Temple and Lehmann bounds for the field of an exponential charge in the p wave

In the continuum in three dimensions, H = −½∇² + V(r) in atomic units, with V(r) = −1/r + (1/r + 1)e^(−2r). Bound the lowest level E with ℓ = 1, using N-term polynomials in r times r² e^(−0.5r) or in r² times r² e^(−0.04r²) as reduced radial functions. Errors are relative to the binding energy.

Bounds are rounded outwards (lower ones down, upper ones up), and Temple's parameter ρ is rounded down. Errors and the gap come from the printed numbers.

Temple's bound, E ≥ ⟨H⟩ − σ²/(ρ − ⟨H⟩) with σ² = ⟨H²⟩ − ⟨H⟩², follows from (H − E)(H − ρ) ≥ 0. It needs a ρ above ⟨H⟩ and no higher than the rest of this sector's spectrum. Interval arithmetic shows V ≥ −1/r. That Coulomb potential, a constant plus ½[−b/r] with b = 2, adds ½[−b²/(2n + 4)²] to that constant for n nodes. It therefore has its second level at ½[−(2/6)²] ≈ −0.05556, so take ρ = −0.056. For reference, node counting gives −0.119238801 < E < −0.119238800. The tables give the N-term Ritz upper bound, that state's variance and Temple bound, and Lehmann's lower bound. Brackets give errors from the middle of the node count's interval.

For u = r² e^(−0.5r), Hu/u = −0.125 + e^(−2r)/r + e^(−2r). ⟨e^(−2r)/r⟩ = 1/324 ≈ 0.00308642 and ⟨e^(−2r)⟩ = 1/243 ≈ 0.00411523, so ⟨H⟩ ≈ −0.117798. The square is 0.015625 − 0.25e^(−2r)/r − 0.25e^(−2r) + e^(−4r)/r² + 2e^(−4r)/r + e^(−4r), so ⟨H²⟩ ≈ 0.015625 − 0.000772 − 0.001029 + 0.000667 + 0.000800 + 0.000320 ≈ 0.015611 and σ² ≈ 0.001735. Temple subtracts 0.001735/0.06180 ≈ 0.02807.
With u normalized and ru added, the matrices of 1, H and H² are S ≈ [[1, 5], [5, 30]], H ≈ [[−0.117798, −0.614026], [−0.614026, −3.22942]] and G ≈ [[0.0156113, 0.0679967], [0.0679967, 0.405451]]. From the unrounded entries, Ritz's equation is λ² + 0.1246228λ + 0.0006785619 ≈ 0. Lehmann's bound, the best Temple bound in the span, is the root below ρ of det(G − ρH − λ(H − ρS)), here λ² − 0.3408899λ − 0.05656715 ≈ 0.
N | Ritz | its σ² | its Temple bound | Lehmann
1 | −0.1177 (1.3%) | 0.00173 | −0.146 (22%) | −0.146 (22%)
2 | −0.11891 (0.28%) | 0.000655 | −0.130 (9.0%) | −0.1222 (2.5%)
3 | −0.11909 (0.12%) | 0.000344 | −0.1246 (4.5%) | −0.1213 (1.7%)
4 | −0.119181 (0.048%) | 0.000157 | −0.1217 (2.1%) | −0.11981 (0.48%)
6 | −0.1192312 (0.0064%) | 0.0000206 | −0.11956 (0.27%) | −0.119322 (0.070%)
8 | −0.11923818 (0.00052%) | 1.11×10⁻⁶ | −0.119256 (0.014%) | −0.1192481 (0.0078%)
At N = 8 (90 ms), the Ritz state's innermost 1% of probability carries 56% of σ², and its outermost 1% carries 3%. The node count's ρ = −0.0537 would take Lehmann's bound to −0.1192421 (0.0028%).

For u = r² e^(−0.04r²), Hu/u = −1/r + 0.2 − 0.0032r² + e^(−2r)/r + e^(−2r). ⟨1/r⟩ = 4√2/(15√π) ≈ 0.212769, ⟨r²⟩ = 125/4 = 31.25, ⟨e^(−2r)/r⟩ ≈ 0.000730366 and ⟨e^(−2r)⟩ ≈ 0.00125147, so ⟨H⟩ ≈ −0.110787. The square is 1/r² − 0.4/r + 0.04 + 0.0064r − 0.00128r² + 0.00001024r⁴ − 2e^(−2r)/r² − 1.6e^(−2r)/r + 0.4e^(−2r) − 0.0064r e^(−2r) − 0.0064r²e^(−2r) + e^(−4r)/r² + 2e^(−4r)/r + e^(−4r), so ⟨H²⟩ ≈ 0.0533333 − 0.0851077 + 0.0400000 + 0.0340431 − 0.0400000 + 0.0140000 − 0.0011073 − 0.0011686 + 0.0005006 − 0.0000167 − 0.0000410 + 0.0000804 + 0.0001161 + 0.0000554 ≈ 0.014688 and σ² ≈ 0.002414. Temple subtracts 0.002414/0.05479 ≈ 0.04406.
Adding r²u gives S ≈ [[1, 31.25], [31.25, 1367.19]], H ≈ [[−0.110787, −3.4352], [−3.4352, −109.553]] and G ≈ [[0.0146875, 0.436408], [0.436408, 14.9536]]. From the unrounded entries, Ritz's equation is λ² + 0.118580λ + 0.000861428 ≈ 0. Lehmann's is λ² + 0.0576110λ − 0.0147788 ≈ 0.
N | Ritz | its σ² | its Temple bound | Lehmann
1 | −0.1107 (7.2%) | 0.00241 | −0.155 (30%) | −0.155 (30%)
2 | −0.1108 (7.1%) | 0.00244 | −0.156 (31%) | −0.154 (29%)
3 | −0.1169 (2.0%) | 0.00134 | −0.139 (17%) | −0.133 (12%)
4 | −0.1172 (1.7%) | 0.00126 | −0.138 (16%) | −0.133 (12%)
6 | −0.11853 (0.59%) | 0.000713 | −0.130 (9.0%) | −0.1268 (6.3%)
8 | −0.11893 (0.26%) | 0.000424 | −0.1257 (5.4%) | −0.1238 (3.8%)
At N = 8 (2.2 s), the Ritz state's innermost 1% of probability carries 50% of σ², and its outermost 1% carries 4%.

With ρ = −0.056, the tables give at best −0.1192481 ≤ E ≤ −0.11923818, a gap of 0.0083%.